Ground-state bootstrap of three planar rotors with chiral coupling

The angles φⱼ have period 2π, and nⱼ = −i ∂/∂φⱼ has no cut-off. H = n₁² + n₂² + n₃² + V, with
  V = 4 cos φ₁ + 4 cos φ₂ + 4 cos φ₃ + sin(φ₁ − φ₂) + sin(φ₂ − φ₃).
Bound the ground energy E₀ on both sides.

Bounds, including derived ones, are rounded outwards (lower ones down, upper ones up). Gaps and growth factors come from the printed numbers.

The ground state is invariant under (φ₁, φ₂, φ₃) → (−φ₃, −φ₂, −φ₁). For an angle θ, write i[H, θ] = 2κm with [θ, m] = i, and V′ = i[m, V]. The stationarity of m sin tθ is the recursion 2κt⟨m cos tθ m⟩ = ⟨V′ sin tθ⟩ − ½κt³⟨cos tθ⟩. For instance, at t = 1:
  θ = φ₁: κ = 1, m = n₁, V′ = −4 sin φ₁ + cos(φ₁ − φ₂)
    ⟨m cos θ m⟩ = −1 − 0.25⟨cos φ₁⟩ + 0.25⟨sin φ₂⟩ + ⟨cos 2φ₁⟩ + 0.25⟨sin(2φ₁ − φ₂)⟩
  θ = φ₁ − φ₂: κ = 2, m = 0.5n₁ − 0.5n₂, V′ = −2 sin φ₁ + 2 sin φ₂ + cos(φ₁ − φ₂) − 0.5 cos(φ₂ − φ₃)
    ⟨m cos θ m⟩ = (−4⟨cos φ₁⟩ − 4⟨cos φ₂⟩ − ⟨sin(φ₁ − φ₃)⟩ − 4⟨cos(φ₁ − φ₂)⟩ + 4⟨cos(2φ₁ − φ₂)⟩ + 4⟨cos(φ₁ − 2φ₂)⟩ + 2⟨sin(2φ₁ − 2φ₂)⟩ − ⟨sin(φ₁ − 2φ₂ + φ₃)⟩)/16
  θ = φ₂: κ = 1, m = n₂, V′ = −4 sin φ₂ − cos(φ₁ − φ₂) + cos(φ₂ − φ₃)
    ⟨m cos θ m⟩ = −1 − 0.25⟨sin φ₁⟩ − 0.25⟨cos φ₂⟩ + 0.25⟨sin φ₃⟩ + ⟨cos 2φ₂⟩ + 0.25⟨sin(φ₁ − 2φ₂)⟩ + 0.25⟨sin(2φ₂ − φ₃)⟩

For a real periodic F, H is the local energy ε = (H exp F)/exp F plus a positive form in the operators ∂ⱼ − ∂ⱼF. Take
  F = −1.2 cos φ₁ − cos φ₂ − 1.2 cos φ₃ − 0.2 sin(φ₁ − φ₂) − 0.2 sin(φ₂ − φ₃)
  ∂₁F = 1.2 sin φ₁ − 0.2 cos(φ₁ − φ₂)
  ∂₂F = sin φ₂ + 0.2 cos(φ₁ − φ₂) − 0.2 cos(φ₂ − φ₃)
  ∂₃F = 1.2 sin φ₃ + 0.2 cos(φ₂ − φ₃)
  ε = −2.02 + 2.8 cos φ₁ − 0.2 sin φ₁ + 3 cos φ₂ + 2.8 cos φ₃ + 0.2 sin φ₃ + 0.72 cos 2φ₁ + 0.04 cos(φ₁ − φ₃) + 0.6 sin(φ₁ − φ₂) + 0.5 cos 2φ₂ + 0.6 sin(φ₂ − φ₃) + 0.72 cos 2φ₃ + 0.24 sin(2φ₁ − φ₂) + 0.2 sin(φ₁ − 2φ₂) + 0.2 sin(2φ₂ − φ₃) + 0.24 sin(φ₂ − 2φ₃) − 0.04 cos(2φ₁ − 2φ₂) + 0.04 cos(φ₁ − 2φ₂ + φ₃) − 0.04 cos(2φ₂ − 2φ₃)
A sum of squares proves ε ≥ −8.83, so E₀ ≥ −8.83.

At level L, an operator O combines products of up to L of V's exponentials, and of up to L − 1 with one nⱼ. Every state has ⟨O†O⟩ ≥ 0, and the ground state is stationary and has ⟨O†[H, O]⟩ ≥ 0 too. The least and greatest ⟨H⟩ that they allow bound E₀, by exactly checked semidefinite duals. The gap is from the lower bound to the best trial energy, relative to the zero-point energy, E₀ − min V ≈ 4.14.

L | operators | lower, from ⟨O†O⟩ alone | lower | upper | gap | seconds
1 | 14 | −8.45 | −8.39 | none | 0.070 | 0.07
2 | 78 | −8.121 | −8.1065 | −7.31 | 0.0011 | 15

Trial states give E₀ ≤ −8.094 (a product state) and E₀ ≤ −8.1019 (all |nⱼ| ≤ 9). With constraints left out at level 2:

restriction | lower | distance from the best trial energy grows by
only multiples of one term's angle | −8.1070 | ×1.1
⟨O†[H, O]⟩ ≥ 0 only at level 1, stationarity kept | −8.120 | ×3.9
no new operator uses φ₁ − φ₂ or φ₂ − φ₃ | −8.1080 | ×1.3

The constraints bound other means too. The last two columns are uncertified.

mean of | certified at level 2, with ⟨H⟩ ≤ the trial energy | an optimum of ⟨O†O⟩ ≥ 0 at level 1 | product state
sin(φ₁ − φ₂) | [−0.14723, −0.14638] | −0.14 | −0.14
cos φ₁ | [−0.8076, −0.8051] | −0.81 | −0.81
cos φ₂ | [−0.8292, −0.8255] | −0.83 | −0.83
n₁² | [0.6407, 0.6498] | 0.54 | 0.65

O = −0.3 cos φ₁ − sin φ₁ − sin φ₂ + 0.3 cos φ₃ − sin φ₃ has zero mean, ⟨O[H, O]⟩ ≤ 2.327 and ⟨O²⟩ ≥ 0.861, so E₁ − E₀ ≤ 2.703 (diagonalization gives 2.535). The harmonic approximation min V + ½Σω, with min V ≈ −12.246 and ω ≈ 2.80, 2.87, 3.06, gives −7.881, which is provably too high.